An infinite two-leg ladder of Be, with a cell of 4.2 bohr and model ions

The chain runs along x with period a = 4.2 bohr, and each cell holds Be at ±(0, 2.1, 0), given as (x/a, y, z) with y and z in bohr. The atoms are clamped model ions, with Z = 2, r_c = 1 for Be. They repel as point charges, and attract an electron by −Z[erf(2r/r_c + 2) + erf(2r/r_c − 2)]/2r. Electrons, N = 4 per cell, move in all of three-dimensional space with kinetic energy p²/2 and repulsion 1/r (atomic units). Bound the ground-state energy per cell, e, in the limit of long periodic supercells. Then do the same for a second geometry (linear chain), with N = 2. That chain runs along x with period a = 4 bohr, and each cell holds Be at (0, 0, 0), given as (x/a, y, z) with y and z in bohr.

Bounds are rounded outwards (lower ones down, upper ones up). Gaps, percentages and bounds on energy differences come from the printed numbers.

From below. Replace the repulsion by erf(r/s)/r with s = 2.3, which is smaller and has a positive Fourier transform. Its energy then lies above its tangent at any reference charge (Onsager). Neutralize each ion by Gaussian clouds ∝ exp(−r²/w²), with the charges 2 (w = 2). The electrons become independent, and a cloud of charge q adds q erf(r/√(w² + s²))/r to its ion's potential, which makes it short-ranged:

r | 0.7 | 1 | 3 | 4 | 6
Be | 0.16 | −0.29 | −0.11 | −0.032 | −0.0018

The constants per cell are −N/(s√π) = −0.9812 for the electrons' self-energy, −1.2381 for the clouds', and 0.3249 from the leftover repulsions Σqq′ erfc(d/√(w² + w′² + s²))/d between sites at distance d. They come from these pairs, at unrounded d:

pair | d | number per cell | energy
Be–Be | 4.200 | 3 | 0.2950
Be–Be | 5.940 | 2 | 0.0286
Be–Be | 8.400 | 2 | 0.0011
Be–Be | 9.391 | 2 | 0.0002
others | – | – | 8×10⁻⁷

Neumann walls can only lower the levels, so cut space at a centred tube of cross-section 16 × 12. Outside it the potential exceeds −0.0047, so nothing there lies below the Fermi level, −0.0463. Each screened ion's potential is negative from the walls on, so adding its mirror images lowers the potential inside and makes it periodic. Those bands are certified with 1625 cosine and plane waves, where a Schur complement for the others costs 0.00022 (partly a fixed safety margin on the levels), and on 37 k-points, where concavity in k costs 0.00082. With both allowances they sum to at least −0.7207, and the occupied ones, with all but the farthest waves' part of that complement, are:

band | parity | near k = 0 | sampled range | electrons | energy
1 | even in y, even in z | −0.335 | −0.335 to −0.061 | 2 | −0.4854
2 | odd in y, even in z | −0.188 | −0.188 to 0.071 | 1.41 | −0.2010
3 | even in y, odd in z | −0.063 | −0.063 to 0.204 | 0.54 | −0.0303
4 | even in y, even in z | −0.038 | −0.054 to 0.103 | 0.05 | −0.0029
The energies total −0.7196. Concavity, the farthest waves and rounding take off another 0.0011.

From above. Take Bloch orbitals that vanish on the walls (1402 waves, periodic parts frozen around each of 13 k-points). Confining the electric field to the tube can only raise its energy (Thomson), which bounds the electrostatics by an Ewald sum over mirror images, whose cores only repel. The freezing damps exchange at separation r by no more than a factor 1 − (r/30)², and what lies beyond is negative and dropped.

trial state | kinetic | ions and Hartree ≤ | exchange ≤ | e ≤ | time
unpolarized | 0.8447 | −1.9298 | −0.7615 | −1.846 | 3 s

The lower bound depends on the clouds as follows, each with its own s. The sums list the three constants in the order above, and gaps are relative to the trial state's exchange energy.

clouds | s | constants + bands | e ≥ | gap to −1.846, over 0.7615 | time
points (w = 0) | 2.9 | −0.7782 − 1.5564 + 0.1210 − 0.5642 | −2.778 | 122% | 2 s
2 (w = 2) | 2.3 | −0.9812 − 1.2381 + 0.3249 − 0.7207 | −2.616 | 101% | 2 s

At fixed clouds, s trades two losses, measured here in the best trial state: the dropped repulsion erfc(r/s)/r, mirror images included, and the energy of the density's fluctuations about its mean.

s | dropped repulsion | fluctuations | constants + bands | e ≥
1 | 0.0580 | 1.55 | −2.2568 − 1.5045 + 0.1433 − 0.0944 | −3.713
1.6 | 0.152 | 0.762 | −1.4105 − 1.3889 + 0.2065 − 0.2640 | −2.857
2.3 | 0.316 | 0.410 | −0.9812 − 1.2381 + 0.3249 − 0.7207 | −2.616
2.9 | 0.496 | 0.268 | −0.7782 − 1.1142 + 0.4628 − 1.2567 | −2.687
3.4 | 0.667 | 0.197 | −0.6638 − 1.0205 + 0.5989 − 1.7502 | −2.836

The walls can also be moved in. The spreads are the electrons' uncertified rms y and z.

tube | potential outside ≥ | e ≥ (Neumann) | spread | e ≤ (Dirichlet) | spread
11 × 7 | −0.16 | −2.811 | some at the floor | −1.681 | 2.41, 1.19
14 × 10 | −0.022 | −2.630 | 2.46, 1.70 | −1.826 | 2.49, 1.46
16 × 12 | −0.0047 | −2.616 | 2.44, 1.72 | −1.846 | 2.54, 1.63

So −2.616 ≤ e ≤ −1.846, a gap of 0.193 per electron. Per cell it is 101% of the trial exchange energy and 42% of the upper bound's size. Narrowing the tube to 11 × 7 costs 0.195 below and 0.165 above, and there the proved floor outside, which is not sharp, limits the Fermi level. At s = 2.3 the two losses make up 41.0% and 53.2% of the gap, and the band sum's allowances 0.1%, which leaves 5.7% for the rest.

The second chain. With s = 2.6 and the clouds 2 (w = 2), the pair terms include 0.1409 from 1 Be–Be at 4.000 and 0.0016 from 1 Be–Be at 8.000. In a tube of 12 × 12, the floor outside is −0.0048 and the bands fill to −0.0460:

band | parity | near k = 0 | sampled range | electrons | energy
1 | even in y, even in z | −0.293 | −0.293 to −0.012 | 1.84 | −0.3821
2 | even in y, odd in z | −0.046 | −0.046 to 0.255 | 0.08 | −0.0035
3 | odd in y, even in z | −0.046 | −0.046 to 0.255 | 0.08 | −0.0035
The energies total −0.3891. Concavity, the farthest waves and rounding take off another 0.0006.

trial state | kinetic | ions and Hartree ≤ | exchange ≤ | e ≤ | time
unpolarized | 0.4414 | −0.9739 | −0.3872 | −0.919 | 1 s

clouds | s | constants + bands | e ≥ | gap to −0.919, over 0.3872 | time
points (w = 0) | 3.1 | −0.3640 − 0.7280 + 0.0682 − 0.3120 | −1.336 | 108% | 0.5 s
2 (w = 2) | 2.6 | −0.4340 − 0.5874 + 0.1425 − 0.3897 | −1.269 | 90% | 0.5 s
1.1 (w = 1.6) + 0.9 (w = 2.7) | 2.6 | −0.4340 − 0.5711 + 0.1599 − 0.4234 | −1.269 | 90% | 0.5 s

s | dropped repulsion | fluctuations | constants + bands | e ≥
1.2 | 0.0412 | 0.589 | −0.9403 − 0.7345 + 0.0657 − 0.0593 | −1.669
1.8 | 0.0894 | 0.309 | −0.6269 − 0.6731 + 0.0919 − 0.1531 | −1.362
2.6 | 0.174 | 0.161 | −0.4340 − 0.5874 + 0.1425 − 0.3897 | −1.269
3.2 | 0.245 | 0.108 | −0.3526 − 0.5284 + 0.1894 − 0.6061 | −1.298
3.9 | 0.333 | 0.0738 | −0.2893 − 0.4684 + 0.2499 − 0.8593 | −1.368

tube | potential outside ≥ | e ≥ (Neumann) | spread | e ≤ (Dirichlet) | spread
7 × 7 | −0.11 | −1.376 | 1.61, 1.61 | −0.827 | 1.19, 1.19
10 × 10 | −0.019 | −1.277 | 1.60, 1.60 | −0.906 | 1.48, 1.39
12 × 12 | −0.0048 | −1.269 | 1.53, 1.53 | −0.919 | 1.55, 1.44

So −1.269 ≤ e ≤ −0.919, a gap of 0.175 per electron. Per atom (2 in the first cell and 1 in the second), the second energy minus the first lies between −0.346 and 0.389, though the upper bounds alone differ by 0.004.